A random-field ferromagnet on the diamond lattice, repeating every 16 sites

The infinite diamond lattice has sites (0,0,0), (1,1,1), repeated with periods (2,2,0), (2,0,2) and (0,2,2), with metric R² = x² + y² + z². Spins σ = ±1 have H = −Σ J σσ′ − Σ η σ, with bonds on the pairs at R² = 3. The couplings have periods (4,4,0), (4,0,4) and (0,4,4). A cell's sites are a (0,0,0), b (2,2,0), c (1,1,1), d (3,3,1), e (2,0,2), f (0,2,2), g (4,2,2), h (2,4,2), i (3,1,3), j (1,3,3), k (5,3,3), l (3,5,3), m (2,2,4), n (4,4,4), o (3,3,5), p (5,5,5). Two letters name a bond, which may cross into the next cell. Unless listed, J = 1 and η = 0.

Sample 1: η = 1 on h, m; η = −2 on i, k, l; η = 2 on d, j; η = 3 on c; η = −4 on a, n; η = 4 on p.
Sample 2: η = −1 on a, c; η = 1 on m; η = −3 on h, k; η = 3 on o; η = −4 on e, f; η = 4 on l.
Sample 3: η = −2 on i, l, m, p; η = 2 on c, g; η = 3 on a, b, f, h; η = −4 on d, o.
Sample 4: η = −1 on p; η = 1 on d, j; η = −2 on c; η = 3 on e, i; η = −4 on g, o.

Bound each sample's ground-state energy per cell, E₀, over all configurations of the infinite lattice.

Per cell, E = −S + 2W, where S is the sum of the strengths |J| and |η|, and W is that sum over the broken (positive) terms. A path of bonds between opposite fields, written [a…b], must break a bond or an end's field. If such paths are weighted so that those through each term add to at most its strength, their total weight is at most W. Those tried here repeat no letter and have at most 6 terms.

Sample 1 has S = 59. Its shortest candidates have 3 terms ([ac], [ad], [aj], [hl], [im], [np]), and the best weights give W ≥ 6. Breaking ac, ad, aj, hl, im, np in every cell would pay for these, but gives [cfl] no break. Allowing up to 4, 5 terms (36, 102 candidates) gives 12, 13.
The certificate puts weight 1 on [aj], [ac], [np], [adh], [cek], [dgk], [imp], [igp], [jfl], [lhp], [mon], [cbln], [dbkn]. So E₀ ≥ −59 + 2·13 = −33.
Setting σ = +1 only on d, h, j, m, p breaks ad, aj, bd, dg, fj, gp, hl, im, mo, np, c (a single letter is a field), so W = 13 and E₀ = −33. The shortest paths proved 46% of W. A ground state can break terms with spare strength only at zero density, and here these are ai, cf, ei, eo, fo, hj, jm, a.

Sample 2 has S = 56. Its shortest candidates have 3 terms ([eo], [fl], [fo], [hl]), and the best weights give W ≥ 4. Breaking eo, fl, fo, hl in every cell would pay for these, but gives [ajm] no break. Allowing up to 4, 5 terms (20, 68 candidates) gives 7, 8.
The certificate puts weight 1 on [eo], [fo], [fl], [hl], [fjm], [knl], [kbl], [eimo]. So E₀ ≥ −56 + 2·8 = −40.
Setting σ = −1 on the whole cell breaks l, m, o, so W = 8 and E₀ = −40. The shortest paths proved 50% of W.

Sample 3 has S = 64. Its shortest candidates have 3 terms ([ad], [ai], [bd], [bl], [dg], [dh], [fl], [fo], [gi], [gp], [hl], [hp]), and the best weights give W ≥ 10. Breaking ad, ai, bd, dh, fo, hp, g, l in every cell would pay for these, but gives [ajm] no break. Allowing up to 4, 5 terms (28, 148 candidates) gives 12, 14.
The certificate puts weight 1 on [ai], [ad], [bl], [bd], [dh], [dg], [fo], [fl], [gp], [hp], [ceo], [fjm], [bkgi], [hlno]. So E₀ ≥ −64 + 2·14 = −36.
Setting σ = +1 only on a, b, c, f, h, j breaks ad, ai, bd, bk, bl, ce, dh, fl, fo, hl, hp, jm, g, so W = 14 and E₀ = −36. The shortest paths proved 71% of W. Strength is spare on ac, aj, bc, cf, ei, ek, hj, im, kn, mo, mp, np, a, c, m, o.

Sample 4 has S = 51. Its shortest candidates have 3 terms ([ce], [dg], [eo], [gi]), and the best weights give W ≥ 4. Breaking ce, dg, eo, gi in every cell would pay for these, but gives [cfj] no break. Allowing up to 4 terms (22 candidates) gives 8.
The certificate puts weight 1 on [ce], [dg], [eo], [gi], [cai], [ekg], [imp], [jfo]. So E₀ ≥ −51 + 2·8 = −35.
Setting σ = −1 on the whole cell breaks d, e, i, j, so W = 8 and E₀ = −35. The shortest paths proved 50% of W. Strength is spare on ad, aj, bc, bd, bk, bl, cf, dh, ei, fl, gp, hj, hl, hp, jm, kn, ln, mo, no, np, g, o.

All this took 0.1 s, with the cell's paths already listed.